Lehmann's and Ritz's bounds from two functions for a three-term power-law potential in five dimensions

(a) A particle in five dimensions has H = −∇² + V with V = r²/20 − r/2 − 10/r (ħ²/2m = 1). E₀ < E₁ < … are its levels among radial states. Enclose E₀ and E₁ with 2 × 2 matrices.
(b) As in (a), with V = r²/10 − r/2 − 10/r.
(c) As in (a), with V = r²/2 − r/2 − 10/r.

Bounds, including those on roots, are rounded outwards (lower ones down, upper ones up). Percentage gaps come from the rounded numbers as printed.

(a) Here ∇²ψ = ψ″ + 4ψ′/r, with weight r⁴.

The Coulomb potential V₀ = −10/r has levels eₙ = −25/(n + 2)². Since
  V − V₀ + 5/4 = r²/20 − r/2 + 5/4 = (1/20)(r − 5)² ≥ 0
min–max gives E₂ ≥ −25/16 − 5/4 = −45/16 > −17/6.

Put K = H + 17/6, and take χ₁ = φ = e^(−3r/2) and χ₂ = rφ. Then Kχ₁ = (r²/20 − r/2 + 7/12 − 4/r)φ and Kχ₂ = (r³/20 − r²/2 + 7r/12 − 1 − 4/r)φ. Averaging over the normalized φ², ⟨rⁿ⁺¹⟩/⟨rⁿ⟩ = (n + 5)/3, so ⟨1/r²⟩ = 3/4, ⟨1/r⟩ = 3/4, ⟨r⟩ = 5/3, ⟨r²⟩ = 10/3, ⟨r³⟩ = 70/9, ⟨r⁴⟩ = 560/27, ⟨r⁵⟩ = 560/9 and ⟨r⁶⟩ = 5600/27. Then
  A₁₁ = (χ₁, Kχ₁) = ⟨r²/20 − r/2 + 7/12 − 4/r⟩ = 1/6 − 5/6 + 7/12 − 3 = −37/12
  A₁₂ = (χ₁, Kχ₂) = ⟨r³/20 − r²/2 + 7r/12 − 1 − 4/r⟩ = 7/18 − 5/3 + 35/36 − 1 − 3 = −155/36
  A₂₂ = (χ₂, Kχ₂) = ⟨r⁴/20 − r³/2 + 7r²/12 − r − 4⟩ = 28/27 − 35/9 + 35/18 − 5/3 − 4 = −355/54
  B₁₁ = (Kχ₁, Kχ₁) = ⟨r⁴/400 − r³/20 + 37r²/120 − 59r/60 + 625/144 − 14/(3r) + 16/r²⟩ = 7/135 − 7/18 + 37/36 − 59/36 + 625/144 − 7/2 + 12 = 25687/2160
  B₁₂ = (Kχ₁, Kχ₂) = ⟨r⁵/400 − r⁴/20 + 37r³/120 − 5r²/6 + 1901r/720 − 11/12 + 5/(3r) + 16/r²⟩ = 7/45 − 28/27 + 259/108 − 25/9 + 1901/432 − 11/12 + 5/4 + 12 = 33421/2160
  B₂₂ = (Kχ₂, Kχ₂) = ⟨r⁶/400 − r⁵/20 + 37r⁴/120 − 41r³/60 + 677r²/720 + 17r/6 − 11/3 + 8/r + 16/r²⟩ = 14/27 − 28/9 + 518/81 − 287/54 + 677/216 + 85/18 − 11/3 + 6 + 12 = 13399/648
and the overlaps are S = [[1, 5/3], [5/3, 10/3]]. A is negative definite, with determinant 2245/1296.

Write E = −17/6 − s. Ritz's det(A + sS) = 0 is 144s² − 648s + 449 = 0, with roots of at least 3.644 and 0.855. Lehmann's det(B + sA) = 0 is 24246000s² − 121747800s + 90911407 = 0, with roots of at most 4.109 and 0.913. The latter is Ritz's method for 1/K on the vectors Kχ, and gives lower bounds on E₀ and E₁, since K has no third negative level.

So −6.943 ≤ E₀ ≤ −6.477 and −3.747 ≤ E₁ ≤ −3.688, gaps of 16% and 2.0% of the numerical spacing. The uncertified numerical values are −6.6970 and −3.6936.

(b) The Coulomb potential V₀ = −12/r has levels eₙ = −36/(n + 2)². Since
  r(V − V₀) = r³/10 − r²/2 + 2 = (r − 10/3)²(r/10 + 1/6) + 4/27 ≥ 0
min–max gives E₂ ≥ −9/4.

Put K = H + 9/4, and take χ₁ = φ = e^(−3r/2) and χ₂ = rφ. Then Kχ₁ = (r²/10 − r/2 − 4/r)φ and Kχ₂ = (r³/10 − r²/2 − 1 − 4/r)φ. Averaging over the normalized φ², ⟨rⁿ⁺¹⟩/⟨rⁿ⟩ = (n + 5)/3, so ⟨1/r²⟩ = 3/4, ⟨1/r⟩ = 3/4, ⟨r⟩ = 5/3, ⟨r²⟩ = 10/3, ⟨r³⟩ = 70/9, ⟨r⁴⟩ = 560/27, ⟨r⁵⟩ = 560/9 and ⟨r⁶⟩ = 5600/27. Then
  A₁₁ = (χ₁, Kχ₁) = ⟨r²/10 − r/2 − 4/r⟩ = 1/3 − 5/6 − 3 = −7/2
  A₁₂ = (χ₁, Kχ₂) = ⟨r³/10 − r²/2 − 1 − 4/r⟩ = 7/9 − 5/3 − 1 − 3 = −44/9
  A₂₂ = (χ₂, Kχ₂) = ⟨r⁴/10 − r³/2 − r − 4⟩ = 56/27 − 35/9 − 5/3 − 4 = −202/27
  B₁₁ = (Kχ₁, Kχ₁) = ⟨r⁴/100 − r³/10 + r²/4 − 4r/5 + 4 + 16/r²⟩ = 28/135 − 7/9 + 5/6 − 4/3 + 4 + 12 = 4031/270
  B₁₂ = (Kχ₁, Kχ₂) = ⟨r⁵/100 − r⁴/10 + r³/4 − r²/2 + 21r/10 + 2 + 4/r + 16/r²⟩ = 28/45 − 56/27 + 35/18 − 5/3 + 7/2 + 2 + 3 + 12 = 2609/135
  B₂₂ = (Kχ₂, Kχ₂) = ⟨r⁶/100 − r⁵/10 + r⁴/4 − r³/5 + r²/5 + 4r + 1 + 8/r + 16/r²⟩ = 56/27 − 56/9 + 140/27 − 14/9 + 2/3 + 20/3 + 1 + 6 + 12 = 697/27
and the overlaps are S = [[1, 5/3], [5/3, 10/3]]. A is negative definite, with determinant 185/81.

Write E = −9/4 − s. Ritz's det(A + sS) = 0 is 45s² − 231s + 185 = 0, with roots of at least 4.14 and 0.992. Lehmann's det(B + sA) = 0 is 83250s² − 476875s + 434273 = 0, with roots of at most 4.593 and 1.136.

So −6.843 ≤ E₀ ≤ −6.390 and −3.386 ≤ E₁ ≤ −3.242, gaps of 14% and 4.3% of the numerical spacing. The uncertified numerical values are −6.6330 and −3.3120.

(c) The Coulomb potential V₀ = −16/r has levels eₙ = −64/(n + 2)². Since
  r(V − V₀ − 4) = r³/2 − r²/2 − 4r + 6 = (r − 2)²(r/2 + 3/2) ≥ 0
min–max gives E₂ ≥ −4 + 4 = 0.

Put K = H, and take χ₁ = φ = e^(−2r) and χ₂ = rφ. Then Kχ₁ = (r²/2 − r/2 − 4 − 2/r)φ and Kχ₂ = (r³/2 − r²/2 − 4r + 2 − 4/r)φ. Averaging over the normalized φ², ⟨rⁿ⁺¹⟩/⟨rⁿ⟩ = (n + 5)/4, so ⟨1/r²⟩ = 4/3, ⟨1/r⟩ = 1, ⟨r⟩ = 5/4, ⟨r²⟩ = 15/8, ⟨r³⟩ = 105/32, ⟨r⁴⟩ = 105/16, ⟨r⁵⟩ = 945/64 and ⟨r⁶⟩ = 4725/128. Then
  A₁₁ = (χ₁, Kχ₁) = ⟨r²/2 − r/2 − 4 − 2/r⟩ = 15/16 − 5/8 − 4 − 2 = −91/16
  A₁₂ = (χ₁, Kχ₂) = ⟨r³/2 − r²/2 − 4r + 2 − 4/r⟩ = 105/64 − 15/16 − 5 + 2 − 4 = −403/64
  A₂₂ = (χ₂, Kχ₂) = ⟨r⁴/2 − r³/2 − 4r² + 2r − 4⟩ = 105/32 − 105/64 − 15/2 + 5/2 − 4 = −471/64
  B₁₁ = (Kχ₁, Kχ₁) = ⟨r⁴/4 − r³/2 − 15r²/4 + 2r + 18 + 16/r + 4/r²⟩ = 105/64 − 105/64 − 225/32 + 5/2 + 18 + 16 + 16/3 = 3341/96
  B₁₂ = (Kχ₁, Kχ₂) = ⟨r⁵/4 − r⁴/2 − 15r³/4 + 4r² + 14r + 2 + 12/r + 8/r²⟩ = 945/256 − 105/32 − 1575/128 + 15/2 + 35/2 + 2 + 12 + 32/3 = 29009/768
  B₂₂ = (Kχ₂, Kχ₂) = ⟨r⁶/4 − r⁵/2 − 15r⁴/4 + 6r³ + 10r² − 12r + 36 − 16/r + 16/r²⟩ = 4725/512 − 945/128 − 1575/64 + 315/16 + 75/4 − 15 + 36 − 16 + 64/3 = 64523/1536
and the overlaps are S = [[1, 5/4], [5/4, 15/8]]. A is negative definite, with determinant 9035/4096.

Write E = −s. Ritz's det(A + sS) = 0 is 1280s² − 9344s + 9035 = 0, with roots of at least 6.152 and 1.147. Lehmann's det(B + sA) = 0 is 433680s² − 3803280s + 6921097 = 0, with roots of at most 6.193 and 2.578.

So −6.193 ≤ E₀ ≤ −6.152 and −2.578 ≤ E₁ ≤ −1.147, gaps of 0.85% and 30% of the numerical spacing. The uncertified numerical values are −6.1750 and −1.3644.